Raising a lower bound with dressed operators: 4 electrons in 5 orbitals of trimethylaluminium with its C1–Al, Al–C3 and Al–C4 bonds stretched to 4.65 Å

Trimethylaluminium (C₃H₉Al, SMILES C[Al](C)C, with its heavy atoms numbered from the left), with its C1–Al, Al–C3 and Al–C4 bonds stretched from 1.99 to 4.65 Å. We keep 4 electrons in 5 atom-centred combinations of RHF/6-31G* orbitals, and freeze the other 36. They are 1 = sp(C1), 2 = p(Al), 3 = sp(C3), 4 = sp(C4), 5 = p′(Al).

Let a_p and b_p remove an up and a down electron from orbital p, and E_pq = a_p†a_q + b_p†b_q. Then H = Σ h_pq E_pq + ½ Σ (pq|rs) (E_pq E_rs − δ_qr E_ps) is defined by these rounded integrals, with h_pq = h_qp and (pq|rs) = (qp|rs) = (rs|pq). Any others are set to zero. That can drop small repulsion integrals, apart from their mean field, which we add to h. With that and the rounding, this H is only a model of the active space. Energies are in millihartree.
h11 = −683, h22 = −565, h33 = −754, h44 = −683, h55 = −557, h12 = 13, h13 = 13, h14 = −6, h15 = −12, h23 = −23, h24 = 13, h34 = 13, h45 = 12
(11|11) = 540, (11|22) = 122, (11|33) = 78, (11|44) = 74, (11|55) = 130, (22|22) = 298, (22|33) = 140, (22|44) = 122, (22|55) = 266, (33|33) = 588, (33|44) = 78, (33|55) = 121, (44|44) = 540, (44|55) = 130, (55|55) = 300
(23|23) = 2, (25|25) = 17
(11|12) = 6, (11|13) = 4, (11|14) = 5, (11|15) = −7, (11|24) = 3, (11|25) = −7, (11|35) = −3, (11|45) = −2, (22|12) = 5, (22|15) = −6, (22|23) = −6, (22|24) = 5, (22|45) = 6, (33|12) = −5, (33|13) = 5, (33|14) = 5, (33|23) = −5, (33|24) = −5, (33|34) = 5, (44|12) = 3, (44|14) = 5, (44|15) = 2, (44|24) = 6, (44|25) = 7, (44|34) = 4, (44|35) = 3, (44|45) = 7, (55|12) = 4, (55|15) = −7, (55|23) = −6, (55|24) = 4, (55|45) = 7

E₀ is the lowest energy of this finite-basis H for 4 electrons with total spin 0. ⟨H⟩ is linear in the moments γ_pq = ⟨E_pq⟩ and Γ(pq|rs) = ⟨E_pq E_rs⟩ − δ_qr γ_ps, the spin-free one- and two-electron reduced density matrices (RDMs). As H is real, we can take the state to be real, with γ_pq = γ_qp and Γ(pq|rs) = Γ(rs|pq) = Γ(qp|sr). Minimizing ⟨H⟩ over all values of the moments that meet a chosen set of necessary conditions is a semidefinite program, and gives a lower bound (the variational 2-RDM method, or bootstrap).

Our operators are the excitations E_pq, the triplet excitations M_pq = √6 b_p†a_q, the singlet pairs S_pq = b_q a_p + b_p a_q, the triplet pairs T_pq = √6 a_q a_p, the hole pairs S† and T†, and c_p = √2 a_p and c†. The square roots only clear fractions. Averaging a state over all directions of its spin leaves γ and Γ unchanged, so we always do so, for trial states too. Then γ and Γ determine the averages of our operators' products, through ⟨a_p†a_q⟩ = γ_pq/2, ⟨a_p†b_r†b_s a_q⟩ = [2Γ(pq|rs) + Γ(ps|rq)]/6 and ⟨a_p†a_r†a_s a_q⟩ = [Γ(pq|rs) − Γ(ps|rq)]/6, and the same with a and b exchanged.

The N-representability conditions that we impose are:
- Sum rules, two for the number of electrons and one for the total spin: Σ γ_pp = 4, Σ_r Γ(pq|rr) = 3γ_pq and Σ_r Γ(pr|rq) = 0.
- The square O†O has ⟨O†O⟩ ≥ 0 for every real combination O of the operators in a chosen basis, so that their moment matrix ⟨A†B⟩ is positive semidefinite. It has a block for each type of operator, and the constant 1 counts as type E. Complete blocks give the P (S, T), Q (S†, T†) and G (E, M) conditions.

For a cubic operator O, the three-body terms cancel in the anticommutator {O†, O} = O†O + OO†, which we take as its square. So ⟨{O†, O}⟩ ≥ 0 is one more condition on the same moments (Erdahl). Cubic operators in the basis get blocks of their own, with entries ⟨{A†, B}⟩. The blocks Ec and Ma hold the products E_pq c_r (spin 1/2) and M_pq a_r (spin 3/2), and if complete they give the T2 condition. Sc and Ta hold S_pq c_r (spin 1/2) and T_pq a_r (spin 3/2), and give T1. Not all are independent, as S_pq c_r + S_qr c_p + S_rp c_q = 0.

This H is small enough to diagonalize, so we do that first. To make a trial state, we take the main kets of the exact lowest state, and optimize and round their amplitudes. This trial state, which we don't normalize, gives an upper bound. In its kets, pq creates the singlet pair a_p†b_q† + a_q†b_p†, and pp creates a_p†b_p†.
ψ = 200|14 23⟩ − 132|13 45⟩ + 70|14 33⟩ − 66|14 35⟩ + 44|11 34⟩ + 44|13 44⟩ + 26|14 22⟩ − 14|15 23⟩ + 14|23 45⟩ − 12|12 45⟩ − 12|15 33⟩ + 12|33 45⟩ + 11|11 24⟩ + 11|12 44⟩ + 8|13 55⟩ + 8|34 55⟩ + 7|11 45⟩ − 7|15 44⟩ − 6|11 23⟩ − 6|11 33⟩ − 6|11 44⟩ + 6|12 33⟩ + 6|13 22⟩ − 6|14 25⟩ + 6|22 34⟩ − 6|23 44⟩ + 6|24 33⟩ − 6|33 44⟩ − 3|11 35⟩ + 3|35 44⟩ + 2|13 25⟩ − 2|14 55⟩ − 2|15 22⟩ + 2|22 45⟩ − 2|23 55⟩ − 2|25 34⟩
Its energy is U ≈ −2090.897, and its correlation energy, counted from the determinant of its most occupied natural orbitals, is 243. The orbitals hold 1.01, 0.71, 1.03, 1.01 and 0.24 electrons. By the gap we mean U minus the lower bound, and by a gain or loss a rise or fall of the lower bound. We also use E₀ to judge our progress and decide when to stop.

We start with every linear and quadratic operator in the basis. The bound is then −2094.59.

The solver's cost grows with the size of the moment matrix, so here we add dressed operators: fixed combinations of up to 4 terms, each of which takes only one row. To find candidates, we take the matrix that each cubic block would have if it were complete, as 1 − θ times its value at the minimizer plus θ times its value in ψ. We search it for small submatrices with a negative eigenvalue, and round the lowest eigenvectors of the most promising. There are three ways to use each: imposing only its own square, adding it to the basis as one operator, so that it can mix with the others in its block, and adding each of its terms separately. Each way includes the one before. At each step we try each candidate as one operator, and keep the one that gains most. Afterwards we compare the three ways for the winner and a random sample of the others. Choices are made before rounding, and ties or very near ties are broken arbitrarily. Gains, losses and computed bounds follow from the rounded gaps, so a very small gain or loss shows as zero. Moments, matrix entries, weights and other diagnostics are each rounded from unrounded values, so they can disagree in the last digits, or show as zero when small. Numbers are computed in floating point unless they are called proved. Proved bounds are rounded outwards, and the windows between them come from the printed numbers, as do percentages. By the minimizer we mean the optimal moments, taken near their analytic centre if they aren't unique.

The dual solution is a certificate: it writes ⟨H⟩ as the bound plus nonnegative terms, such as weighted squares. A term's slack is its value in ψ, so the slacks add up to the gap and show where the bound, or ψ, falls short. In a tight certificate, an operator's square can therefore have a large weight only if the operator nearly annihilates ψ. A certificate's split into squares isn't unique, so squares that we quote in different places can come from different splits. If a square averages to −v at the minimizer, forcing it up to zero should raise the bound by about kv²/2, where k is its stiffness. A new operator often gains more than that, since it allows other squares too. One extra solve gives the stiffness of every square: 1/k = gᵀ(∇²Φ)⁻¹g, where g is the gradient of that average with respect to the independent moments, and Φ = −μ Σ log det is the interior-point solver's barrier, summed over the blocks and scalar inequalities, at the central path's point with μ = gap/200.

Step 1. The gap is 3.69. We try 13 candidates, and show 4.
Terms with most slack, taking at most one from each block: the square of M12 + M42 − 0.93 M33 + 0.86 M32 + … with weight 0.52 has 0.7; the square of S11 + S44 + 0.67 S22 + 0.39 S33 + … with weight 9.3 has 0.5.
The off-diagonal moments that lower the minimizer's energy most, relative to ψ, are γ13 = −0.15 (−0.09 in ψ; coefficient 26 in ⟨H⟩, counting every term with this moment), γ34 = −0.15 (−0.09 in ψ; coefficient 26 in ⟨H⟩), Γ(14|33) = −0.13 (−0.08 in ψ; coefficient 10 in ⟨H⟩) and Γ(13|33) = −0.10 (−0.06 in ψ; coefficient 10 in ⟨H⟩).
The minimizer has Γ(13|51) = −0.41 (−0.16 in ψ; coefficient 0 in ⟨H⟩) and Γ(11|13) = −0.10 (−0.06 in ψ; coefficient 8 in ⟨H⟩). For A = S33c1, B = S11c3 and C = S15c3,
⟨{A†, A}⟩ = 8 − 4γ11 − 8γ33 + 4Γ(11|33) + 4Γ(33|33) = 0.21
⟨{A†, B}⟩ = 4γ13 − 4Γ(11|13) − 4Γ(13|33) = 0.24, ⟨{B†, B}⟩ = 8 − 8γ11 − 4γ33 + 4Γ(11|11) + 4Γ(11|33) = 0.10
⟨{A†, C}⟩ = 2γ35 − 2Γ(11|35) − 2Γ(13|51) − 2Γ(33|35) = 0.79, ⟨{B†, C}⟩ = −4γ15 + 4Γ(11|15) + 2Γ(15|33) = 0.04, ⟨{C†, C}⟩ = 4 − 2γ11 − 2γ33 − 2γ55 + Γ(11|33) + 2Γ(11|55) + 2Γ(15|51) + Γ(33|55) = 1.43
So O = A − 0.6B − 0.5C has ⟨{O†, O}⟩ = −0.45, against 0.18 in ψ.
θ | O | ⟨{O†, O}⟩ | in ψ | k | kv²/2 | gain from its square | as one operator | as separate terms
0 | E14c4 − 0.3 E12c4 − 0.2 E12c2 + 0.1 E23c4 | −0.057 | 0.086 | 77 | 0.13 | 0.11 | 0.11 | 0.29
0 | M13a4 + 0.2 M52a4 − 0.1 M11a2 | −0.048 | 0.061 | 47 | 0.05 | 0.06 | 0.06 | 0.08
0.7 | S11c3 − 0.7 S33c1 + 0.2 S13c2 − 0.2 S13c5 | −0.45 | 0.037 | 12 | 1.2 | 0.93 | 0.93 | 1.04
0 | S33c1 − 0.6 S11c3 − 0.5 S15c3 | −0.45 | 0.18 | 10 | 1.0 | 0.74 | 0.74 | 1.06
We keep S11c3 − 0.7 S33c1 + 0.2 S13c2 − 0.2 S13c5. To see why S11c3 and S33c1 go together, note that S11c3|11 34⟩ = S33c1|14 33⟩. These kets have amplitudes 44 and 70 in ψ, so they cancel in S11c3 − 0.63 S33c1. Its square averages to 0.050 in ψ, against 0.089 for S11c3 alone.

Step 2. The gap is 2.756. We try 10 candidates, and show 5.
Terms with most slack: the square of M45 + 0.79 M32 + 0.67 M42 + 0.62 M15 + … with weight 0.75 has 0.42; the square of E33 + 0.62 E44 − 0.16 E32 − 1.67 + … with weight 95 has 0.38; the square of T45 + 0.54 T15 − 0.4 T24 − 0.4 T14 + … with weight 2.4 has 0.27.
The minimizer has Γ(12|41) = 0.40 (0.18 in ψ; coefficient 0 in ⟨H⟩) and Γ(11|14) = −0.08 (−0.04 in ψ; coefficient 10 in ⟨H⟩). For A = S44c1, B = S11c4 and C = S12c4,
⟨{A†, A}⟩ = 8 − 4γ11 − 8γ44 + 4Γ(11|44) + 4Γ(44|44) = 0.12
⟨{A†, B}⟩ = 4γ14 − 4Γ(11|14) − 4Γ(14|44) = 0.20, ⟨{B†, B}⟩ = 8 − 8γ11 − 4γ44 + 4Γ(11|11) + 4Γ(11|44) = 0.10
⟨{A†, C}⟩ = 2γ24 − 2Γ(11|24) − 2Γ(12|41) − 2Γ(24|44) = −0.62, ⟨{B†, C}⟩ = −4γ12 + 4Γ(11|12) + 2Γ(12|44) = −0.10, ⟨{C†, C}⟩ = 4 − 2γ11 − 2γ22 − 2γ44 + 2Γ(11|22) + Γ(11|44) + 2Γ(12|21) + Γ(22|44) = 1.12
So O = A − 0.5B + 0.4C has ⟨{O†, O}⟩ = −0.33, against 0.11 in ψ.
θ | O | ⟨{O†, O}⟩ | in ψ | k | kv²/2 | gain from its square | as one operator | as separate terms
0 | M42a3 − 0.7 M23a4 + 0.5 M11a3 | −0.21 | 0.51 | 3.3 | 0.073 | 0.069 | 0.069 | 0.084
0.7 | M41a3 + 0.5 M22a3 − 0.3 M42a3 − 0.1 M51a2 | −0.077 | 0.017 | 8.7 | 0.026 | 0.025 | 0.025 | 0.043
0.7 | S44c3 − 0.5 S33c4 + 0.2 S34c2 | −0.34 | 0.019 | 28 | 1.6 | 1.097 | 1.171 | 1.223
0 | S44c1 − 0.5 S11c4 + 0.4 S12c4 | −0.33 | 0.11 | 11 | 0.60 | 0.498 | 0.501 | 0.616
0 | S44c1 + 0.5 S12c4 − 0.1 S14c3 | −0.27 | 0.15 | 12 | 0.44 | 0.337 | 0.351 | 0.546
We keep S44c3 − 0.5 S33c4 + 0.2 S34c2. Note that S44c3|13 44⟩ = S33c4|14 33⟩. These kets have amplitudes 44 and 70 in ψ, so they cancel in S44c3 − 0.63 S33c4. Its square averages to 0.050 in ψ, against 0.089 for S44c3 alone.

Step 3. The gap is 1.585. We try 8 candidates, and show 5.
Terms with most slack: the square of E22 + 0.97 E55 + 0.38 E33 − 1.75 + … with weight 69 has 0.24; the square of S11c3 − 0.7 S33c1 + 0.64 S44c3 − 0.32 S33c4 + … with weight 3.8 has 0.18.
Off the diagonal, the energy is lowered most by γ13 = −0.116 (−0.093 in ψ; coefficient 26 in ⟨H⟩), Γ(14|33) = −0.13 (−0.08 in ψ; coefficient 10 in ⟨H⟩), γ34 = −0.111 (−0.093 in ψ; coefficient 26 in ⟨H⟩) and γ45 = −0.168 (−0.152 in ψ; coefficient 24 in ⟨H⟩).
The minimizer has Γ(14|44) = −0.08 (−0.04 in ψ; coefficient 10 in ⟨H⟩) and Γ(11|14) = −0.08 (−0.04 in ψ; coefficient 10 in ⟨H⟩). For A = E14c4, B = E11c4, C = E22c4 and D = E55c4,
⟨{A†, A}⟩ = γ11 − Γ(11|44) + Γ(44|44) = 0.030
⟨{A†, B}⟩ = Γ(11|14) + Γ(14|44) = −0.154, ⟨{B†, B}⟩ = 2γ11 + 2Γ(11|11) = 2.11
⟨{A†, C}⟩ = Γ(14|22) = −0.010, ⟨{B†, C}⟩ = 2Γ(11|22) = 1.324, ⟨{C†, C}⟩ = 2γ22 + 2Γ(22|22) = 1.33
⟨{A†, D}⟩ = Γ(14|55) = 0.003, ⟨{B†, D}⟩ = 2Γ(11|55) = 0.542, ⟨{C†, D}⟩ = 2Γ(22|55) = 0.02, ⟨{D†, D}⟩ = 2γ55 + 2Γ(55|55) = 0.58
So O = A + 0.4B − 0.35C − 0.3D has ⟨{O†, O}⟩ = −0.032, against 0.049 in ψ.
θ | O | ⟨{O†, O}⟩ | in ψ | k | kv²/2 | gain from its square | as one operator | as separate terms
0 | E14c4 + 0.4 E11c4 − 0.35 E22c4 − 0.3 E55c4 | −0.032 | 0.049 | 170 | 0.087 | 0.075 | 0.075 | 0.106
0 | S11c4 − S44c1 − 0.2 S14c5 | −0.41 | 0.021 | 5.7 | 0.48 | 0.398 | 0.400 | 0.525
0 | S11c4 − S44c1 | −0.24 | 0.092 | 6.6 | 0.19 | 0.180 | 0.194 | 0.306
0 | S33c2 − 0.2 S22c3 | −0.050 | 0.021 | 76 | 0.10 | 0.094 | 0.098 | 0.124
0 | S33c2 − 0.1 S13c2 | −0.031 | 0.024 | 120 | 0.058 | 0.055 | 0.058 | 0.077
We keep S11c4 − S44c1 − 0.2 S14c5.

Step 4. The gap is 1.185. We try 10 candidates, and show 5.
Terms with most slack: the square of E33 + 0.36 E22 + 0.31 E55 − 1.45 + … with weight 228 has 0.21; the square of S11c3 − 0.7 S33c1 + 0.69 S44c3 − 0.35 S33c4 + … with weight 3.8 has 0.19.
The minimizer has Γ(22|33) = 0.64 (0.69 in ψ). For A = S33c2 and B = S22c3,
⟨{A†, A}⟩ = 8 − 4γ22 − 8γ33 + 4Γ(22|33) + 4Γ(33|33) = 0.000
⟨{A†, B}⟩ = 4γ23 − 4Γ(22|23) − 4Γ(23|33) = 0.20, ⟨{B†, B}⟩ = 8 − 8γ22 − 4γ33 + 4Γ(22|22) + 4Γ(22|33) = 1.13
So O = A − 0.2B has ⟨{O†, O}⟩ = −0.035, against 0.021 in ψ.
θ | O | ⟨{O†, O}⟩ | in ψ | k | kv²/2 | gain from its square | as one operator | as separate terms
0 | M13a4 + 0.5 M41a3 − 0.1 M11a2 + 0.1 M52a4 | −0.021 | 0.044 | 37 | 0.008 | 0.008 | 0.008 | 0.008
0 | S33c2 − 0.2 S22c3 | −0.035 | 0.021 | 77 | 0.047 | 0.050 | 0.058 | 0.076
0 | S33c2 − 0.2 S22c3 − 0.1 S15c3 | −0.054 | 0.023 | 54 | 0.079 | 0.078 | 0.135 | 0.175
0.7 | S33c2 − 0.1 S22c3 − 0.07 S15c3 | −0.046 | 0.011 | 87 | 0.092 | 0.092 | 0.146 | 0.175
0 | S44c5 + 0.8 S44c2 + 0.1 S45c3 | −0.042 | 0.024 | 54 | 0.048 | 0.044 | 0.075 | 0.215
We keep S33c2 − 0.1 S22c3 − 0.07 S15c3. Note that (S33c2)†|12 45⟩ = (S22c3)†|13 45⟩. These kets have amplitudes −12 and −132 in ψ, so they cancel in the adjoint of S33c2 − 0.091 S22c3. Its square averages to 0.014 in ψ, against 0.026 for S33c2 alone.

Step 5. The gap is 1.039. We try 7 candidates, and show 5.
Off the diagonal, the energy is lowered most by γ13 = −0.110 (−0.093 in ψ; coefficient 26 in ⟨H⟩), γ34 = −0.109 (−0.093 in ψ; coefficient 26 in ⟨H⟩), Γ(14|33) = −0.11 (−0.08 in ψ; coefficient 10 in ⟨H⟩) and γ45 = −0.160 (−0.152 in ψ; coefficient 24 in ⟨H⟩).
The minimizer has γ55 = 0.261 (0.237 in ψ) and Γ(22|44) = 0.682 (0.701 in ψ). For A = S44c5, B = S44c2 and C = S34c2,
⟨{A†, A}⟩ = 8 − 8γ44 − 4γ55 + 4Γ(44|44) + 4Γ(44|55) = 0.032
⟨{A†, B}⟩ = −4γ25 + 4Γ(25|44) = −0.044, ⟨{B†, B}⟩ = 8 − 4γ22 − 8γ44 + 4Γ(22|44) + 4Γ(44|44) = 0.053
⟨{A†, C}⟩ = 2Γ(25|34) = 0.08, ⟨{B†, C}⟩ = −4γ34 + 2Γ(22|34) + 4Γ(34|44) = 0.11, ⟨{C†, C}⟩ = 4 − 2γ22 − 2γ33 − 2γ44 + Γ(22|33) + Γ(22|44) + 2Γ(33|44) + 2Γ(34|43) = 1.45
So O = A + 0.8B − 0.1C has ⟨{O†, O}⟩ = −0.024, against 0.034 in ψ.
θ | O | ⟨{O†, O}⟩ | in ψ | k | kv²/2 | gain from its square | as one operator | as separate terms
0 | M14a5 − 0.8 M51a4 + 0.6 M22a4 + 0.6 M33a4 | −0.11 | 0.072 | 1.3 | 0.008 | 0.008 | 0.008 | 0.008
0 | S11c3 − 0.7 S11c2 + 0.3 S13c2 − 0.1 S22c1 | −0.073 | 0.032 | 13 | 0.035 | 0.035 | 0.056 | 0.091
0 | S44c5 + 0.8 S44c2 − 0.1 S34c2 | −0.024 | 0.034 | 52 | 0.015 | 0.014 | 0.032 | 0.081
0 | S33c4 − S44c3 − 0.3 S34c5 + 0.2 S24c1 | −0.076 | 0.11 | 5.7 | 0.016 | 0.016 | 0.100 | 0.215
0 | S44c3 − 0.8 S44c2 + 0.3 S34c2 − 0.1 S22c4 | −0.037 | 0.030 | 12 | 0.008 | 0.009 | 0.050 | 0.114
We keep S33c4 − S44c3 − 0.3 S34c5 + 0.2 S24c1.

Step 6. The gap is 0.939. We try 8 candidates, and show 5.
The minimizer has Γ(13|35) = −0.17 (−0.11 in ψ; coefficient 0 in ⟨H⟩). For A = M14a5, B = M51a4, C = M22a4 and D = M33a4,
⟨{A†, A}⟩ = 3γ11 − 2Γ(11|44) − 2Γ(11|55) − Γ(14|41) − Γ(15|51) + Γ(44|55) − Γ(45|54) = 0.075
⟨{A†, B}⟩ = 3Γ(15|15) = 0.025, ⟨{B†, B}⟩ = 3γ55 + Γ(11|44) − 2Γ(11|55) − Γ(14|41) − Γ(15|51) − 2Γ(44|55) − Γ(45|54) = 0.13
⟨{A†, C}⟩ = 2Γ(12|25) + Γ(15|22) = 0.007, ⟨{B†, C}⟩ = −2Γ(12|25) − Γ(15|22) = −0.01, ⟨{C†, C}⟩ = 3γ22 − 3Γ(22|22) − Γ(22|44) − 2Γ(24|42) = 2.00
⟨{A†, D}⟩ = 2Γ(13|35) + Γ(15|33) = −0.179, ⟨{B†, D}⟩ = −2Γ(13|35) − Γ(15|33) = 0.18, ⟨{C†, D}⟩ = −Γ(22|33) − 2Γ(23|32) = −1.99, ⟨{D†, D}⟩ = 3γ33 − 3Γ(33|33) − Γ(33|44) − 2Γ(34|43) = 2.33
So O = A − 0.8B + 0.6C + 0.6D has ⟨{O†, O}⟩ = −0.13, against 0.072 in ψ.
θ | O | ⟨{O†, O}⟩ | in ψ | k | kv²/2 | gain from its square | as one operator | as separate terms
0 | M14a5 + 0.9 M54a5 − 0.8 M51a4 − 0.7 M11a4 | −0.18 | 0.083 | 1.1 | 0.018 | 0.020 | 0.020 | 0.020
0 | M14a5 − 0.8 M51a4 + 0.6 M22a4 + 0.6 M33a4 | −0.13 | 0.072 | 1.7 | 0.014 | 0.017 | 0.017 | 0.017
0 | S33c2 − 0.1 S13c2 − 0.1 S22c3 + 0.1 S45c3 | −0.021 | 0.016 | 93 | 0.021 | 0.020 | 0.084 | 0.131
0 | S33c2 − 0.1 S22c3 + 0.1 S45c3 | −0.013 | 0.015 | 130 | 0.011 | 0.010 | 0.082 | 0.113
0.7 | S11c3 − 0.55 S33c1 + 0.15 S13c2 + 0.09 S15c3 | −0.030 | 0.011 | 130 | 0.059 | 0.058 | 0.095 | 0.179
We keep S11c3 − 0.55 S33c1 + 0.15 S13c2 + 0.09 S15c3.

Step 7. The gap is 0.844. We try 8 candidates, and show 5.
Terms with most slack: the square of E33 − 0.96 E44 − 0.36 E55 − 0.34 E22 + … with weight 60 has 0.15; the square of S11c3 − 0.61 S33c1 + 0.53 S44c3 − 0.32 S33c4 + … with weight 4.7 has 0.10; the square of S33† + 0.36 S11† + 0.35 S44† + 0.14 S23† + … with weight 29 has 0.07.
The minimizer has Γ(23|34) = −0.14 (−0.08 in ψ; coefficient 0 in ⟨H⟩) and Γ(22|33) = 0.673 (0.690 in ψ). For A = S44c3, B = S33c2 and C = S34c2,
⟨{A†, A}⟩ = 8 − 4γ33 − 8γ44 + 4Γ(33|44) + 4Γ(44|44) = 0.087
⟨{A†, B}⟩ = −4Γ(24|34) = 0.011, ⟨{B†, B}⟩ = 8 − 4γ22 − 8γ33 + 4Γ(22|33) + 4Γ(33|33) = 0.027
⟨{A†, C}⟩ = 2γ24 + 2Γ(23|34) − 2Γ(24|44) = −0.360, ⟨{B†, C}⟩ = −4γ34 + 2Γ(22|34) + 4Γ(33|34) = 0.12, ⟨{C†, C}⟩ = 4 − 2γ22 − 2γ33 − 2γ44 + Γ(22|33) + Γ(22|44) + 2Γ(33|44) + 2Γ(34|43) = 1.54
So O = A − 0.8B + 0.3C has ⟨{O†, O}⟩ = −0.048, against 0.047 in ψ.
θ | O | ⟨{O†, O}⟩ | in ψ | k | kv²/2 | gain from its square | as one operator | as separate terms
0 | M22a3 − 0.8 M13a4 + 0.3 M23a4 − 0.2 M32a3 | −0.038 | 0.042 | 4.0 | 0.003 | 0.005 | 0.005 | 0.006
0 | S33c2 − 0.1 S22c3 + 0.1 S45c3 | −0.015 | 0.015 | 130 | 0.015 | 0.014 | 0.092 | 0.122
0 | S44c3 − 0.6 S44c2 + 0.3 S34c2 − 0.1 S22c4 | −0.047 | 0.034 | 18 | 0.020 | 0.021 | 0.056 | 0.118
0 | S44c3 − 0.8 S33c2 + 0.3 S34c2 | −0.048 | 0.047 | 25 | 0.029 | 0.025 | 0.073 | 0.109
0 | S44c5 + 0.9 S44c2 + 0.2 S45c3 − 0.1 S24c3 | −0.036 | 0.025 | 34 | 0.022 | 0.022 | 0.045 | 0.152
We keep S33c2 − 0.1 S22c3 + 0.1 S45c3.

Step 8. The gap is 0.752. We try 6 candidates, and show 5.
Slack in each block or other part of the certificate, leaving out any that rounds to zero: E 0.29, M 0.02, S 0.05, S† 0.10, T 0.06, Sc 0.23.
Off the diagonal, the energy is lowered most by γ34 = −0.107 (−0.093 in ψ; coefficient 26 in ⟨H⟩), γ13 = −0.105 (−0.093 in ψ; coefficient 26 in ⟨H⟩), Γ(14|33) = −0.106 (−0.076 in ψ; coefficient 10 in ⟨H⟩) and Γ(25|44) = −0.015 (−0.002 in ψ; coefficient 14 in ⟨H⟩).
The minimizer has Γ(25|44) = −0.015 (−0.002 in ψ; coefficient 14 in ⟨H⟩) and γ55 = 0.256 (0.237 in ψ). For A = S44c2, B = S44c5 and C = S45c3,
⟨{A†, A}⟩ = 8 − 4γ22 − 8γ44 + 4Γ(22|44) + 4Γ(44|44) = 0.051
⟨{A†, B}⟩ = −4γ25 + 4Γ(25|44) = −0.043, ⟨{B†, B}⟩ = 8 − 8γ44 − 4γ55 + 4Γ(44|44) + 4Γ(44|55) = 0.033
⟨{A†, C}⟩ = 2Γ(23|45) = −0.18, ⟨{B†, C}⟩ = 2γ34 − 2Γ(34|44) + 2Γ(35|54) = −0.04, ⟨{C†, C}⟩ = 4 − 2γ33 − 2γ44 − 2γ55 + Γ(33|44) + Γ(33|55) + 2Γ(44|55) + 2Γ(45|54) = 1.42
So O = A + B + 0.1C has ⟨{O†, O}⟩ = −0.032, against 0.029 in ψ.
θ | O | ⟨{O†, O}⟩ | in ψ | k | kv²/2 | gain from its square | as one operator | as separate terms
0 | M41a3 + 0.7 M22a3 − 0.5 M42a3 − 0.1 M43a4 | −0.015 | 0.036 | 8.6 | 0.001 | 0.002 | 0.002 | 0.002
0 | M41a5 − 0.3 M21a3 + 0.3 M21a5 − 0.2 M23a5 | −0.016 | 0.029 | 24 | 0.003 | 0.007 | 0.007 | 0.007
0 | S44c2 + S44c5 + 0.1 S45c3 | −0.032 | 0.029 | 45 | 0.023 | 0.018 | 0.031 | 0.063
0 | S44c3 − 0.7 S44c2 + 0.3 S34c2 − 0.1 S22c4 | −0.034 | 0.032 | 16 | 0.009 | 0.010 | 0.018 | 0.064
0 | S33c2 − 0.7 S33c1 − 0.5 S33c4 + 0.17 S15c3 | −0.016 | 0.083 | 23 | 0.003 | 0.003 | 0.047 | 0.108
We keep S33c2 − 0.7 S33c1 − 0.5 S33c4 + 0.17 S15c3.

Step 9. The gap is 0.705. We try 6 candidates, and show 5.
The minimizer has Γ(23|34) = −0.14 (−0.08 in ψ; coefficient 0 in ⟨H⟩) and γ34 = −0.106 (−0.093 in ψ; coefficient 26 in ⟨H⟩). For A = S44c3, B = S44c2, C = S34c2 and D = S22c4,
⟨{A†, A}⟩ = 8 − 4γ33 − 8γ44 + 4Γ(33|44) + 4Γ(44|44) = 0.091
⟨{A†, B}⟩ = −4γ23 + 4Γ(23|44) = 0.009, ⟨{B†, B}⟩ = 8 − 4γ22 − 8γ44 + 4Γ(22|44) + 4Γ(44|44) = 0.049
⟨{A†, C}⟩ = 2γ24 + 2Γ(23|34) − 2Γ(24|44) = −0.354, ⟨{B†, C}⟩ = −4γ34 + 2Γ(22|34) + 4Γ(34|44) = 0.103, ⟨{C†, C}⟩ = 4 − 2γ22 − 2γ33 − 2γ44 + Γ(22|33) + Γ(22|44) + 2Γ(33|44) + 2Γ(34|43) = 1.47
⟨{A†, D}⟩ = −4Γ(23|24) = 0.07, ⟨{B†, D}⟩ = 4γ24 − 4Γ(22|24) − 4Γ(24|44) = −0.09, ⟨{C†, D}⟩ = 2γ23 − 2Γ(22|23) − 2Γ(23|44) − 2Γ(24|43) = 0.15, ⟨{D†, D}⟩ = 8 − 8γ22 − 4γ44 + 4Γ(22|22) + 4Γ(22|44) = 1.22
So O = A − 0.7B + 0.3C − 0.1D has ⟨{O†, O}⟩ = −0.044, against 0.032 in ψ.
θ | O | ⟨{O†, O}⟩ | in ψ | k | kv²/2 | gain from its square | as one operator | as separate terms
0 | M22a3 + 0.8 M41a3 − 0.4 M42a3 + 0.2 M23a4 | −0.032 | 0.040 | 4.6 | 0.002 | 0.005 | 0.005 | 0.005
0 | M22a3 + M41a3 − 0.5 M42a3 | −0.021 | 0.045 | 3.9 | 0.001 | 0.002 | 0.002 | 0.002
0 | S44c3 − 0.7 S44c2 + 0.3 S34c2 − 0.1 S22c4 | −0.044 | 0.032 | 18 | 0.017 | 0.019 | 0.024 | 0.080
0 | S11c2 − S11c5 + 0.3 S11c3 − 0.2 S15c3 | −0.032 | 0.032 | 26 | 0.013 | 0.014 | 0.041 | 0.084
0 | S11c2 − 0.9 S11c5 − 0.1 S15c3 | −0.020 | 0.026 | 51 | 0.010 | 0.010 | 0.025 | 0.058
We keep S11c2 − S11c5 + 0.3 S11c3 − 0.2 S15c3. Note that (S11c2)†|33 45⟩ = 2 (S15c3)†|14 23⟩. These kets have amplitudes 12 and 200 in ψ, so they cancel in the adjoint of S11c2 − 0.12 S15c3. Its square averages to 0.027 in ψ, against 0.039 for S11c2 alone.

Step 10. The gap is 0.664. We try 5 candidates, and show 4.
The minimizer has Γ(13|32) = −0.13 (−0.08 in ψ; coefficient 0 in ⟨H⟩) and Γ(23|34) = −0.13 (−0.08 in ψ; coefficient 0 in ⟨H⟩). For A = M22a3, B = M41a3, C = M42a3 and D = M12a3,
⟨{A†, A}⟩ = 3γ22 − 3Γ(22|22) − Γ(22|33) − 2Γ(23|32) = 0.036
⟨{A†, B}⟩ = −2Γ(12|24) − Γ(14|22) = −0.0162, ⟨{B†, B}⟩ = 3γ44 + Γ(11|33) − 2Γ(11|44) − Γ(13|31) − Γ(14|41) − 2Γ(33|44) − Γ(34|43) = 0.035
⟨{A†, C}⟩ = 3γ24 − 3Γ(22|24) − Γ(23|34) − 2Γ(24|33) = 0.039, ⟨{B†, C}⟩ = Γ(12|33) − 2Γ(12|44) − Γ(13|32) − Γ(14|42) = 0.044, ⟨{C†, C}⟩ = 3γ44 + Γ(22|33) − 2Γ(22|44) − Γ(23|32) − Γ(24|42) − 2Γ(33|44) − Γ(34|43) = 0.190
⟨{A†, D}⟩ = 3γ12 − 3Γ(12|22) − 2Γ(12|33) − Γ(13|32) = 0.033, ⟨{B†, D}⟩ = −3Γ(12|14) = −0.009, ⟨{C†, D}⟩ = 3γ14 − Γ(12|24) − Γ(13|34) − 2Γ(14|22) − 2Γ(14|33) = −0.071, ⟨{D†, D}⟩ = 3γ11 − 2Γ(11|22) − 2Γ(11|33) − Γ(12|21) − Γ(13|31) + Γ(22|33) − Γ(23|32) = 0.18
So O = A + 0.8B − 0.5C − 0.3D has ⟨{O†, O}⟩ = −0.015, against 0.050 in ψ.
θ | O | ⟨{O†, O}⟩ | in ψ | k | kv²/2 | gain from its square | as one operator | as separate terms
0 | M22a3 + 0.8 M41a3 − 0.5 M42a3 − 0.3 M12a3 | −0.015 | 0.050 | 5.2 | 0.001 | 0.001 | 0.001 | 0.002
0 | S11c3 − 0.8 S11c2 + 0.3 S13c2 − 0.2 S22c1 | −0.058 | 0.029 | 19 | 0.032 | 0.033 | 0.067 | 0.103
0 | S44c1 − 0.9 S11c4 + 0.3 S12c4 − 0.3 S24c1 | −0.050 | 0.055 | 14 | 0.018 | 0.018 | 0.065 | 0.133
0 | S11c3 − 0.8 S11c2 + 0.3 S13c2 | −0.028 | 0.054 | 24 | 0.009 | 0.010 | 0.056 | 0.080
We keep S11c3 − 0.8 S11c2 + 0.3 S13c2 − 0.2 S22c1.

Step 11. The gap is 0.597. We try 7 candidates, and show 5.
Terms with most slack: the square of S11c3 − 0.8 S33c1 + 0.61 S44c3 − 0.54 S33c4 + … with weight 3.4 has 0.11; the square of E44 + 0.69 E33 + 0.15 E22 − 1.84 + … with weight 128 has 0.07; the square of S33† + 0.96 S11† + 0.83 S44† − 0.2 S13† + … with weight 14 has 0.05.
θ | O | ⟨{O†, O}⟩ | in ψ | k | kv²/2 | gain from its square | as one operator | as separate terms
0 | M41a5 − 0.3 M21a3 + 0.3 M21a5 − 0.1 M23a5 | −0.019 | 0.023 | 28 | 0.005 | 0.008 | 0.008 | 0.009
0 | S44c3 − 0.8 S44c2 + 0.3 S34c2 − 0.2 S22c4 | −0.047 | 0.029 | 20 | 0.022 | 0.024 | 0.036 | 0.065
0.7 | S44c2 − 0.9 S44c3 − 0.25 S34c2 + 0.16 S22c4 | −0.044 | 0.017 | 20 | 0.019 | 0.022 | 0.041 | 0.065
0 | S44c3 − 0.7 S44c2 + 0.3 S34c2 − 0.1 S12c4 | −0.025 | 0.061 | 19 | 0.006 | 0.007 | 0.033 | 0.064
0 | S44c3 − 0.7 S44c2 + 0.3 S34c2 | −0.015 | 0.054 | 28 | 0.003 | 0.004 | 0.020 | 0.041
We keep S44c2 − 0.9 S44c3 − 0.25 S34c2 + 0.16 S22c4.

Step 12. The gap is 0.556. We try 5 candidates.
Slack by part: E 0.07, S 0.06, S† 0.10, T 0.05, Sc 0.28.
Off the diagonal, the energy is lowered most by γ13 = −0.105 (−0.093 in ψ; coefficient 26 in ⟨H⟩), γ34 = −0.103 (−0.093 in ψ; coefficient 26 in ⟨H⟩), Γ(14|33) = −0.097 (−0.076 in ψ; coefficient 10 in ⟨H⟩) and γ45 = −0.158 (−0.152 in ψ; coefficient 24 in ⟨H⟩).
θ | O | ⟨{O†, O}⟩ | in ψ | k | kv²/2 | gain from its square | as one operator | as separate terms
0 | M22a3 − 0.2 M21a3 + 0.2 M23a4 − 0.1 M32a3 | −0.0066 | 0.014 | 7.1 | <0.001 | 0.001 | 0.001 | 0.001
0 | S44c1 − 0.9 S11c4 + 0.3 S12c4 − 0.3 S24c1 | −0.018 | 0.055 | 15 | 0.002 | 0.003 | 0.029 | 0.075
0 | S44c5 + 0.8 S44c2 + 0.4 S44c3 − 0.1 S34c5 | −0.021 | 0.024 | 46 | 0.010 | 0.009 | 0.019 | 0.040
0 | S44c5 + 0.9 S44c2 + 0.3 S44c3 + 0.1 S45c3 | −0.019 | 0.025 | 42 | 0.008 | 0.007 | 0.020 | 0.041
0 | S44c2 + S44c5 + 0.15 S45c3 | −0.012 | 0.028 | 35 | 0.003 | 0.002 | 0.013 | 0.025
We keep S44c1 − 0.9 S11c4 + 0.3 S12c4 − 0.3 S24c1.

Step 13. The gap is 0.527. We try 5 candidates.
θ | O | ⟨{O†, O}⟩ | in ψ | k | kv²/2 | gain from its square | as one operator | as separate terms
0 | M22a3 − 0.2 M21a3 + 0.15 M23a4 − 0.1 M32a3 | −0.0023 | 0.012 | 5.4 | <0.001 | 0.000 | 0.000 | 0.000
0 | M22a3 − 0.24 M21a3 + 0.18 M23a4 + 0.06 M21a2 | −0.00058 | 0.019 | 5.5 | <0.001 | 0.000 | 0.000 | 0.000
0 | S44c5 + 0.9 S44c2 − 0.1 S34c2 − 0.1 S34c5 | −0.021 | 0.022 | 45 | 0.010 | 0.007 | 0.013 | 0.044
0 | S44c2 + S44c5 + 0.6 S44c3 − 0.4 S33c4 | −0.020 | 0.029 | 28 | 0.006 | 0.005 | 0.016 | 0.039
0 | S44c5 + 0.9 S44c2 − 0.1 S34c5 | −0.0078 | 0.031 | 43 | 0.001 | 0.001 | 0.019 | 0.030
We keep S44c5 + 0.9 S44c2 − 0.1 S34c5.

Step 14. The gap is 0.508. We try 5 candidates, and show 4.
θ | O | ⟨{O†, O}⟩ | in ψ | k | kv²/2 | gain from its square | as one operator | as separate terms
0 | M22a3 − 0.2 M21a3 + 0.2 M23a4 − 0.1 M32a3 | −0.0042 | 0.014 | 5.3 | <0.001 | 0.000 | 0.000 | 0.000
0 | M42a3 − 0.7 M22a3 + 0.4 M52a3 − 0.3 M43a5 | −0.012 | 0.031 | 10 | 0.001 | 0.001 | 0.001 | 0.001
0 | S44c5 + 0.5 S33c4 − 0.2 S34c5 − 0.14 S24c5 | −0.0067 | 0.021 | 120 | 0.003 | 0.002 | 0.026 | 0.041
0 | S11c5 − 0.5 S33c1 − 0.21 S13c5 − 0.14 S12c5 | −0.0021 | 0.022 | 150 | <0.001 | 0.000 | 0.021 | 0.039
We keep S44c5 + 0.5 S33c4 − 0.2 S34c5 − 0.14 S24c5.

Step 15. The gap is 0.482. We try 2 candidates.
θ | O | ⟨{O†, O}⟩ | in ψ | k | kv²/2 | gain from its square | as one operator | as separate terms
0 | M51a4 + 0.3 M51a2 − 0.24 M51a5 + 0.22 M52a4 | −0.0025 | 0.023 | 22 | <0.001 | 0.000 | 0.000 | 0.000
0 | S11c5 − 0.4 S11c3 − 0.14 S12c5 − 0.1 S13c5 | −0.0015 | 0.011 | 310 | <0.001 | 0.000 | 0.016 | 0.043
We keep S11c5 − 0.4 S11c3 − 0.14 S12c5 − 0.1 S13c5.

Step 16. The gap is 0.466. We try 2 candidates.
θ | O | ⟨{O†, O}⟩ | in ψ | k | kv²/2 | gain from its square | as one operator | as separate terms
0 | S11c3 − 0.4 S33c1 + 0.3 S44c1 + 0.18 S13c2 | −0.0018 | 0.013 | 290 | <0.001 | 0.000 | 0.038 | 0.084
0 | S11c2 − S11c3 − 0.26 S13c2 + 0.16 S22c1 | −0.00051 | 0.019 | 220 | <0.001 | 0.000 | 0.015 | 0.036
We keep S11c3 − 0.4 S33c1 + 0.3 S44c1 + 0.18 S13c2.

With 16 dressed operators, the bound is −2091.325 and the gap is 0.428. We stop here to keep the program small. The operators' squares alone would leave a gap of 0.925, and their separate terms (25 operators) would leave 0.346.
For comparison, a greedy search with up to 16 plain operators picks these, with the gap after each: S11c3, S15c3 and S33c1 → 2.632; S33c4, S34c2 and S44c3 → 1.831; S13c2 → 1.271; S33c2 → 1.094; S45c3 → 0.972; S11c4 and S44c1 → 0.748; S14c5 → 0.668; S22c3 → 0.619; S13c5 → 0.581; S34c5 → 0.546; S12c4 → 0.526.

Completing every cubic block would leave a gap of 0.082.

The sum-of-squares certificate for the conditions that we chose, rounded to rational numbers and verified in exact arithmetic, proves E₀ ≥ −2091.325. These are some of its main squares:
weight | operator | slack
150 | E44 + 0.27 E33 + 0.27 E55 − 1.53 + … | 0.018
79 | E33 + 0.5 E55 + 0.5 E22 − 1.5 + … | 0.011
63 | S33† + 0.14 S23† − 0.09 S34† − 0.08 S13† + … | 0.049
36 | S33 − 0.34 S23 + 0.07 S44 + 0.07 S34 + … | 0.009
35 | S11 + 0.22 S12 − 0.2 S15 + 0.05 S13 + … | 0.006
7.1 | E22 + 0.98 E55 − 0.21 E42 − 1 + … | 0.004
Note that S33†|14 22⟩ = −S23†|14 23⟩. These kets have amplitudes 26 and 200 in ψ, so they cancel in S33† + 0.13 S23†. Its square averages to 0.0093 in ψ, against 0.043 for S33† alone.

With the trial state, we have proved −2091.325 ≤ E₀ ≤ −2090.897, a window of 0.428, or 0.18% of ψ's correlation energy. Our earlier diagonalization gave E₀ ≈ −2090.969, so the lower bound is off by 0.356 and the upper by 0.072.